The one-dimensional soft-Coulomb model of H₄⁺

Three electrons on a continuous line repel by w(r) = 1/√(r² + 1), in atomic units. Fixed nuclei of charges 1, 1, 1 and 1 at x = −4.25, −0.25, 1.25 and 4.25 attract each with v(x) = −1/√((x + 4.25)² + 1) − 1/√((x + 0.25)² + 1) − 1/√((x − 1.25)² + 1) − 1/√((x − 4.25)² + 1). E is the lowest doublet. Nuclear repulsion is not included.

Bounds, including those on v, orbital energies and Onsager's cost, are rounded outwards (lower ones down, upper ones up). Gaps and the percentage recovered come from the printed numbers.

Cutting the line at ±12 with Neumann conditions can only lower E, and v ≥ −0.364 outside. With one, two or three electrons out there, their repulsion dropped and the rest bounded as below, the energy is at least −3.061 − 0.364 = −3.425, −1.834 − 2 × 0.364 = −2.562 or −3 × 0.364 = −1.092. So a lower bound for |x| < 12 holds on the whole line, up to −3.425.

At the nuclei, v(−4.25) = −1 − 1/√17 − 1/√31.25 − 1/√73.25 = −1.538, v(−0.25) = −1/√17 − 1 − 1/√3.25 − 1/√21.25 = −2.014, v(1.25) = −1/√31.25 − 1/√3.25 − 1 − 1/√10 = −2.050 and v(4.25) = −1/√73.25 − 1/√21.25 − 1/√10 − 1 = −1.650. Inside the cuts, orbitals 1 to 4 have energies of at least −1.834, −1.448, −1.277, −1.122. Dropping w gives E ≥ −2 × 1.834 − 1.448 = −5.116.

Onsager: w is positive definite, so the three electrons with countercharges 0.6, 0.7, 0.8 and 0.6 at −4.25, −0.25, 1.25 and 4.25 have energy ≥ 0, self-terms included. In place of their repulsion, v becomes −0.4/√((x + 4.25)² + 1) − 0.3/√((x + 0.25)² + 1) − 0.2/√((x − 1.25)² + 1) − 0.4/√((x − 4.25)² + 1), at a cost of ½(3 + 0.6² + 0.7² + 0.8² + 0.6²)w(0) + 0.56w(1.5) + 0.48w(3) + 0.42w(4) + 0.42w(4.5) + 0.48w(5.5) + 0.36w(8.5) ≤ 3.209. The new levels inside the cuts give E ≥ −2 × 0.503 − 0.405 − 3.209 = −4.620, recovering 40% of w's effect (about 1.23).

A preliminary trial state gives E ≤ −3.88. Bazley's inequality w ≥ P[P(w + c)⁻¹P]⁻¹P − c holds for any projection P and shift c > 0. If P keeps the orbital products with energy under the cutoff −3.88 + 3c, all others stay at or above −3.88, and a finite matrix gives the bound. Projected singly, the pairs in the orbitals (1,1,2), even or odd under exchange, would trade means for harmonic means:
pair | number | ⟨w⟩ | 1/⟨1/(w + 0.02)⟩ − 0.02
(1,1) even | 1 | 0.687 | 0.597
(1,2) odd | 1.5 | 0.461 − 0.091 ≈ 0.370 | 0.320
(1,2) even | 0.5 | 0.461 + 0.091 ≈ 0.552 | 0.435
First order is about −5.116 + 0.687 + 1.5 × 0.370 + 0.5 × 0.552 ≈ −3.598. The cutoff −3.82 keeps 29 doublets and gives −3.900. The best trial state's main configurations in the first eight orbitals have these uncertified weights.
orbitals | energy | in that matrix's lowest state | in the best trial state
(1,1,3) | −2 × 1.834 − 1.277 = −4.945 | 0.2635 | 0.2528
(1,1,2) | −2 × 1.834 − 1.448 = −5.116 | 0.2431 | 0.2197
(1,2,3) | −1.834 − 1.448 − 1.277 = −4.559 | 0.1978 | 0.2184
(1,1,4) | −2 × 1.834 − 1.122 = −4.790 | 0.2013 | 0.1891
(1,3,4) | −1.834 − 1.277 − 1.122 = −4.233 | 0.0435 | 0.0544
(1,2,4) | −1.834 − 1.448 − 1.122 = −4.404 | 0.0122 | 0.0152
(1,3,3) | −1.834 − 2 × 1.277 = −4.388 | 0.0088 | 0.0106
all others | – | 0.0298 | 0.0398

Rayleigh–Ritz with walls at ±12 gives upper bounds, and gaps are relative to w's effect, 1.23.
c | cutoff | Neumann states | lower | upper | gap | time
0.02 | −3.82 | 29 | −3.900 | −3.883 | 1.4% | 70 ms
0.2 | −3.28 | 79 | −3.8936 | −3.8894 | 0.34% | 80 ms
0.5 | −2.38 | 255 | −3.8918 | −3.8906 | 0.098% | 0.13 s
1 | −0.88 | 878 | −3.89116 | −3.89088 | 0.023% | 0.75 s
At the fixed cutoff −2.38, c = 0.025 gives −3.89289, c = 0.25 gives −3.89213, c = 0.5 gives −3.89174 and c = 0.55 gives only the omitted states' −2.38 − 3 × 0.55 = −4.03. Altogether −3.89116 ≤ E ≤ −3.89088.

Moving the four nuclei gives:
spacings | nuclear repulsion | that plus E
3, 0.5, 2 | 2.4829 | [−2.18364, −2.18291]
3.5, 1, 2.5 | 1.9863 | [−2.2532, −2.2520]
4, 1.5, 3 | 1.626121 | [−2.26504, −2.26475]
4.5, 2, 3.5 | 1.3693 | [−2.24163, −2.24133]
5.5, 3, 4.5 | 1.0377 | [−2.16831, −2.16821]
So along this path the total has a local minimum between (3.5, 1, 2.5) and (4.5, 2, 3.5).